Ground state of 6 logarithmic charges on the half-line x > −2 beside 2 fixed charges

6 classical unit charges move on the half-line x > −2, with the pair energy −ln|x − x′|. Each also has the energy U(x) = (1/2)x − 3 ln|x + 2| − 2 ln|x|, from a uniform field, a charge 3 fixed at −2 and a charge 2 fixed at 0. Find the lowest energy E₀, and how many charges lie on each side of 0.

Bounds, including the cost of any other n, are rounded outwards (lower ones down, upper ones up). Gaps come from the printed bounds.

With the order fixed, and the number n of charges left of 0, every term is convex, so the energy lies above its tangent plane and a stationary point is that sector's minimum. Following Stieltjes, let y = Π(x − x_i). The force on x_i from the other mobile charges is y″/(2y′), and must equal U′ = 1/2 − 3/(x + 2) − 2/x. So (x² + 2x)y″ + (−x² + 8x + 8)y′ vanishes at all 6 zeros of y, and is a multiple of y. The leading power fixes the factor as −6x + λ, with λ still free.

Moving −6xy to the left leaves a tridiagonal eigenvalue problem for λ:
1 ↦ 6x
x ↦ 5x² + 8x + 8
x² ↦ 4x³ + 18x² + 20x
x³ ↦ 3x⁴ + 30x³ + 36x²
x⁴ ↦ 2x⁵ + 44x⁴ + 56x³
x⁵ ↦ x⁶ + 60x⁵ + 80x⁴
x⁶ ↦ 78x⁶ + 108x⁵
The leading minors of λ minus this matrix, by the three-term recursion, are
λ
λ² − 8λ − 48
λ³ − 26λ² − 4λ + 864
λ⁴ − 56λ³ + 632λ² + 2136λ − 19008
λ⁵ − 100λ⁴ + 2928λ³ − 21304λ² − 112320λ + 691200
λ⁶ − 160λ⁵ + 8768λ⁴ − 188024λ³ + 1064800λ² + 7088640λ − 38430720
λ⁷ − 238λ⁶ + 21140λ⁵ − 861128λ⁴ + 15414448λ³ − 73664928λ² − 579214080λ + 2922946560

The last has 7 real roots. Each gives a y with a different n, as isolating its zeros in interval arithmetic shows, so every sector is covered. Σx and E use the unrounded zeros.
λ | Σx | zeros | n | E, at least
−5.673 | 83.673 | 3.326, 6.351, 10.061, 14.677, 20.571, 28.686 | 0 | −67.962790
4.352 | 73.648 | −0.984, 5.034, 8.889, 13.569, 19.5, 27.64 | 1 | −64.9887
16.17 | 61.83 | −1.255, −0.65, 7.208, 12.094, 18.119, 26.314 | 2 | −58.4162
29.985 | 48.015 | −1.422, −0.939, −0.458, 9.965, 16.271, 24.599 | 3 | −47.9975
45.833 | 32.167 | −1.538, −1.141, −0.724, −0.34, 13.6, 22.31 | 4 | −33.4117
63.713 | 14.287 | −1.622, −1.29, −0.929, −0.573, −0.263, 18.963 | 5 | −14.2992
83.62 | −5.62 | −1.685, −1.404, −1.09, −0.767, −0.464, −0.21 | 6 | 9.7772
Each sector attains its E, so −67.962790 ≤ E₀ ≤ −67.962789, with n = 0. Any other n costs at least 2.9 more. For n = 0, y ≈ x⁶ − 83.67x⁵ + 2694x⁴ − 42367x³ + 340100x² − 1305000x + 1841000.

Cluster bounds, for comparison. Averaging over all subsets of m charges, E is 30/(m(m − 1)) times the mean energy of a subset in the weaker field tU, with t = (m − 1)/5. The same equation gives a subset's minimum. The last column is the gap per pair, relative to the unit coupling.
m | t | best positions | minimum | factor | lower bound | gap
2 | 1/5 | 5.292, 22.574 | −5.08934 | 15 | −76.341 | 56%
3 | 2/5 | 4.328, 12.219, 25.273 | −14.43754 | 5 | −72.188 | 28%
4 | 3/5 | 3.84, 8.943, 16.148, 26.84 | −28.05477 | 5/2 | −70.137 | 14%
5 | 4/5 | 3.537, 7.324, 12.235, 18.724, 27.903 | −45.90435 | 3/2 | −68.857 | 6.0%